Three-index conditions on a few orbitals: the methaniminium ion (H₂CNH₂⁺), (8e, 8o)

The model geometry is planar C2v, with these bond lengths in Å: C–N 1.28; C–H1, C–H2 1.09; N–H3, N–H4 1.02. Angles: H1–C–N 120°, H3–N–C 122°. H is the Coulomb Hamiltonian of 8 electrons in the 8 natural orbitals of a ¹A₁ CASSCF/cc-pVDZ solution, with 4 inner orbitals (3 a₁, 1 b₂) kept full. This finite model is defined by its integrals in double precision, and its lower bounds say nothing about the continuum.

Orbitals (C2v labels; main atomic weights):
1 (a₁): σ(C–N, N–H); N 2s 58%, C 2p 20%
2 (b₂): σ(N–H); N 2p 64%, H3/H4 1s 34%
3 (a₁): σ(C–N); N 2p 59%, H3/H4 1s 18%
4 (b₁): π(C–N); N 2p 68%, C 2p 32%
5 (b₁): π*(C–N); C 2p 60%, N 2p 29%, non-valence 11%
6 (a₁): σ*(C–N, N–H); H3/H4 1s 54%, N 2p 23%
7 (b₂): σ*(N–H); H3/H4 1s 58%, N 2p 30%, non-valence 10%
8 (a₁): σ*(C–N); C 2p 31%, N 2s 28%, C 2s 19%

The determinant Φ with occupations |22220000⟩ lies at −94.3924 hartree. E is H's lowest singlet eigenvalue, in millihartree (mEh) from there, and −E will be called the correlation energy. On which orbitals must T1 and T2′ be imposed to mend the DQG lower bound?

Energy bounds are rounded outwards (lower ones down, upper ones up). The gaps and percentages that follow come from the printed numbers.

⟨H⟩ is linear in the one- and two-electron density matrices (the moments), so its minimum under conditions that every state obeys is a lower bound, here certified in interval arithmetic. The minimizing moments are called the optimum. With annihilators a, occupations n = a†a and their total N, ⟨B†B⟩ ≥ 0 for any linear combination B of monomials aa (D), a†a† (Q) or a†a (G). For aaa (T1) or a†aa (T2), the three-electron terms cancel in ⟨B†B + BB†⟩ ≥ 0. T2′ is ⟨B†B + CC†⟩ ≥ 0, where C is of type a†aa and B adds single annihilators to it. The moments are spin-invariant, and obey the sum rules ⟨X(N − 8)⟩ = ⟨XS_z⟩ = 0 for X = 1 or a†a.

Full CI (492 ¹A₁ functions) gives a state Ψ with the leading weights |22220000⟩ 0.946, |22202000⟩ 0.017, |12211001⟩ 0.0046, |21120110⟩ 0.0043, |20220020⟩ 0.0036, |22111100⟩ 0.0035 and occupations 1.985, 1.978, 1.978, 1.948, 0.052, 0.020, 0.020, 0.019. Ψ proves E ≤ −120.503 and is numerically exact, so a lower bound's gap to that is its own slack. DQG gives E ≥ −134.85 in 0.2 s, a gap of 14.347 mEh, or 12% of the correlation energy.

Restricted to k orbitals, T1 and T2′ are matrices with one row for each operator, or k(2k² − k + 1) spin-adapted rows. The DQG optimum, with (uncertified) occupations 1.978, 1.976, 1.976, 1.942, 0.058, 0.024, 0.024, 0.022, violates them by over 10⁻⁵ on 1 of the 28 pairs, 31 of the 56 triples and 66 of the 70 quadruples of orbitals. An eigenvalue is the least value of a condition's mean square over B with coefficients of norm 1. Each line below adds the conditions on one of the most violated sets to DQG, or on all sets of a size at once, as separate matrices.
orbitals | rows | lowest eigenvalue | E ≥ | DQG gap closed
{1,5} | 14 | −0.00084 | −134.85 | 0%
{1,3,7} | 48 | −0.0027 | −134.81 | 0.3%
{1,3,5} | 48 | −0.0026 | −134.82 | 0.2%
{1,3,6} | 48 | −0.0019 | −134.72 | 0.9%
{1,3,6,8} | 116 | −0.0072 | −132.39 | 17%
{1,2,7,8} | 116 | −0.0049 | −133.82 | 7.2%
{2,4,5,7} | 116 | −0.0045 | −134.06 | 5.5%
{1,3,5,6} | 116 | −0.0030 | −134.63 | 1.5%
all pairs | 392 | – | −134.85 | 0%
all triples | 2688 | – | −134.43 | 2.9%
all quadruples | 8120 | – | −130.56 | 30%

Now grow the best of those quadruples, 1 [σ(C–N, N–H)], 3 [σ(C–N)], 6 [σ*(C–N, N–H)] and 8 [σ*(C–N)], by adding each time the orbital that exposes the lowest eigenvalue. The DQG optimum violates T1 on the set. Take B₁ = a₈↓a₈↑a₆↑ and B₂ = a₆↑a₃↓a₃↑ (braces are anticommutators).
rounded mean of | Ψ | DQG
{B₁†, B₁} = n₆↑n₈↑n₈↓ + (1−n₆↑)(1−n₈↑)(1−n₈↓) = 1 − n₆↑ − n₈↑ − n₈↓ + n₆↑n₈↑ + n₆↑n₈↓ + n₈↑n₈↓ | 0.9754 | 0.9792
{B₂†, B₂} = n₃↑n₃↓n₆↑ + (1−n₃↑)(1−n₃↓)(1−n₆↑) | 0.0034 | 0.0004
{B₁†, B₂} = [n₆↑ + (1−n₆↑)]a†₈↑a†₈↓a₃↓a₃↑ = a†₈↑a†₈↓a₃↓a₃↑ | −0.0292 | −0.0389
In the last column the cross term's size exceeds the Cauchy–Schwarz limit √(0.9792×0.0004) = 0.0198. For B = B₁ + 17B₂, ⟨B†B + BB†⟩ = 0.9792 + 289×0.0004 − 34×0.0389 = −0.2278, against 0.9652 in Ψ.
The DQG optimum violates T2′ on the set. Take B₁ = a†₆↓a₃↑a₁↑, B₂ = a†₁↓a₈↑a₃↑ and B₃ = a†₁↓a₆↑a₁↑.
rounded mean of | Ψ | DQG
{B₁†, B₁} = n₁↑n₃↑(1−n₆↓) + (1−n₁↑)(1−n₃↑)n₆↓ = n₆↓ + n₁↑n₃↑ − n₁↑n₆↓ − n₃↑n₆↓ | 0.9767 | 0.9824
{B₂†, B₂} = (1−n₁↓)n₃↑n₈↑ + n₁↓(1−n₃↑)(1−n₈↑) | 0.0081 | 0.0050
{B₃†, B₃} = n₁↑(1−n₁↓)n₆↑ + (1−n₁↑)n₁↓(1−n₆↑) | 0.0059 | 0.0044
{B₁†, B₂} = −[n₃↑ + (1−n₃↑)]a†₁↑a†₁↓a₈↑a₆↓ = −a†₁↑a†₁↓a₈↑a₆↓ | −0.0037 | 0.0252
{B₁†, B₃} = [n₁↑ + (1−n₁↑)]a†₁↓a†₃↑a₆↓a₆↑ = a†₁↓a†₃↑a₆↓a₆↑ | −0.0221 | −0.0400
{B₂†, B₃} = [(1−n₁↓) + n₁↓]a†₃↑a†₈↑a₆↑a₁↑ = a†₃↑a†₈↑a₆↑a₁↑ | 0.0047 | 0.0044
For B = B₁ − 9B₂ + 10B₃, the last column gives ⟨B†B + BB†⟩ = 0.9824 + 81×0.0050 + 100×0.0044 − 18×0.0252 − 20×0.0400 − 180×0.0044 = −0.2182, against 1.0014 in Ψ. With 116 rows on {1,3,6,8} (0.3 s), E ≥ −132.39: 17% of the DQG gap is closed.

Adding orbital 2, 4, 5 or 7 would expose an eigenvalue of −0.0019, −0.0014, −0.0018 or −0.0026, so 7 [σ*(N–H)] is next. The previous optimum violates T1 on the enlarged set. Take B₁ = a₈↑a₇↓a₇↑, B₂ = a₈↑a₃↑a₁↓ and B₃ = a₈↑a₁↓a₁↑.
rounded mean of | Ψ | optimum
{B₁†, B₁} = n₇↑n₇↓n₈↑ + (1−n₇↑)(1−n₇↓)(1−n₈↑) = 1 − n₇↑ − n₇↓ − n₈↑ + n₇↑n₇↓ + n₇↑n₈↑ + n₇↓n₈↑ | 0.97644 | 0.98084
{B₂†, B₂} = n₁↓n₃↑n₈↑ + (1−n₁↓)(1−n₃↑)(1−n₈↑) | 0.00528 | 0.00493
{B₃†, B₃} = n₁↑n₁↓n₈↑ + (1−n₁↑)(1−n₁↓)(1−n₈↑) | 0.00411 | 0.00470
{B₁†, B₂} = [n₈↑ + (1−n₈↑)]a†₇↑a†₇↓a₃↑a₁↓ = a†₇↑a†₇↓a₃↑a₁↓ | −0.00622 | 0.00273
{B₁†, B₃} = [n₈↑ + (1−n₈↑)]a†₇↑a†₇↓a₁↓a₁↑ = a†₇↑a†₇↓a₁↓a₁↑ | −0.01459 | −0.04621
{B₂†, B₃} = −[n₁↓n₈↑ − (1−n₁↓)(1−n₈↑)]a†₃↑a₁↑ = (1 − n₁↓ − n₈↑)a†₃↑a₁↑ | 0.00311 | 0.00365
For B = B₁ − 12B₂ + 17B₃, the last column gives ⟨B†B + BB†⟩ = 0.98084 + 144×0.00493 + 289×0.00470 − 24×0.00273 − 34×0.04621 − 408×0.00365 = −0.07680, against 1.30889 in Ψ.
The previous optimum violates T2′ on the enlarged set. Take B₁ = a†₁↓a₈↑a₇↓, B₂ = a†₇↑a₈↑a₃↑ and B₃ = a†₇↑a₈↑a₁↑.
rounded mean of | Ψ | optimum
{B₁†, B₁} = (1−n₁↓)n₇↓n₈↑ + n₁↓(1−n₇↓)(1−n₈↑) = n₁↓ − n₁↓n₇↓ − n₁↓n₈↑ + n₇↓n₈↑ | 0.97729 | 0.97896
{B₂†, B₂} = n₃↑(1−n₇↑)n₈↑ + (1−n₃↑)n₇↑(1−n₈↑) | 0.00690 | 0.00475
{B₃†, B₃} = n₁↑(1−n₇↑)n₈↑ + (1−n₁↑)n₇↑(1−n₈↑) | 0.00548 | 0.00463
{B₁†, B₂} = −[n₈↑ + (1−n₈↑)]a†₇↑a†₇↓a₃↑a₁↓ = −a†₇↑a†₇↓a₃↑a₁↓ | 0.00622 | −0.00273
{B₁†, B₃} = [n₈↑ + (1−n₈↑)]a†₇↑a†₇↓a₁↓a₁↑ = a†₇↑a†₇↓a₁↓a₁↑ | −0.01459 | −0.04621
{B₂†, B₃} = [(1−n₇↑)n₈↑ − n₇↑(1−n₈↑)]a†₃↑a₁↑ = −(n₇↑ − n₈↑)a†₃↑a₁↑ | −0.00381 | −0.00348
For B = B₁ + 12B₂ + 17B₃, the last column gives ⟨B†B + BB†⟩ = 0.97896 + 144×0.00475 + 289×0.00463 − 24×0.00273 − 34×0.04621 − 408×0.00348 = −0.05547, against 1.65335 in Ψ. With 230 rows on {1,3,6,7,8} (0.4 s), E ≥ −131.77: 21% of the DQG gap is closed.

Adding orbital 2, 4 or 5 would expose an eigenvalue of −0.0048, −0.0016 or −0.0019, so 2 [σ(N–H)] is next. The previous optimum violates T1 on the enlarged set. For B = a₇↑a₆↑a₂↑, {B†, B} = n₂↑n₆↑n₇↑ + (1−n₂↑)(1−n₆↑)(1−n₇↑) = 1 − n₂↑ − n₆↑ − n₇↑ + n₂↑n₆↑ + n₂↑n₇↑ + n₆↑n₇↑ has the mean 0.0008 in Ψ, but −0.0010 in that optimum.
The previous optimum violates T2′ on the enlarged set. Take B₁ = a†₃↓a₆↑a₂↑ and B₂ = a†₂↓a₇↑a₂↑.
rounded mean of | Ψ | optimum
{B₁†, B₁} = n₂↑(1−n₃↓)n₆↑ + (1−n₂↑)n₃↓(1−n₆↑) = n₃↓ − n₂↑n₃↓ + n₂↑n₆↑ − n₃↓n₆↑ | 0.0100 | 0.0091
{B₂†, B₂} = n₂↑(1−n₂↓)n₇↑ + (1−n₂↑)n₂↓(1−n₇↑) | 0.0023 | 0.0006
{B₁†, B₂} = −[n₂↑ + (1−n₂↑)]a†₂↓a†₆↑a₇↑a₃↓ = −a†₂↓a†₆↑a₇↑a₃↓ | 0.0030 | 0.0032
In the last column the cross term's size exceeds the Cauchy–Schwarz limit √(0.0091×0.0006) = 0.0023. For B = B₁ − 3B₂, ⟨B†B + BB†⟩ = 0.0091 + 9×0.0006 − 6×0.0032 = −0.0047, against 0.0127 in Ψ. With 402 rows on {1,2,3,6,7,8} (0.8 s), E ≥ −127.01: 55% of the DQG gap is closed.

Adding orbital 4 or 5 would expose an eigenvalue of −0.0027 or −0.0024, so 4 [π(C–N)] is next. With 644 rows on {1,2,3,4,6,7,8} (1.1 s), E ≥ −125.93: 62% of the DQG gap is closed.

Orbital 5 [π*(C–N)] comes last. With 968 rows on {1,2,3,4,5,6,7,8} (2.5 s), E ≥ −120.925: 97% of the DQG gap is closed, and 0.422 mEh (0.35% of the correlation energy) is left.

Leaving one orbital out loses part of the full gain, from DQG to T1 and T2′ on all orbitals:
orbital | occupation in Ψ | E ≥ | share of the full gain lost
1 [σ(C–N, N–H)] | 1.985 | −129.34 | 60%
2 [σ(N–H)] | 1.978 | −126.39 | 39%
3 [σ(C–N)] | 1.978 | −128.05 | 51%
4 [π(C–N)] | 1.948 | −126.03 | 37%
5 [π*(C–N)] | 0.052 | −125.93 | 36%
6 [σ*(C–N, N–H)] | 0.020 | −127.81 | 49%
7 [σ*(N–H)] | 0.020 | −126.44 | 40%
8 [σ*(C–N)] | 0.019 | −128.23 | 52%

So 6 of the 8 orbitals, with 42% of the rows, bring 56% of what all 8 gain.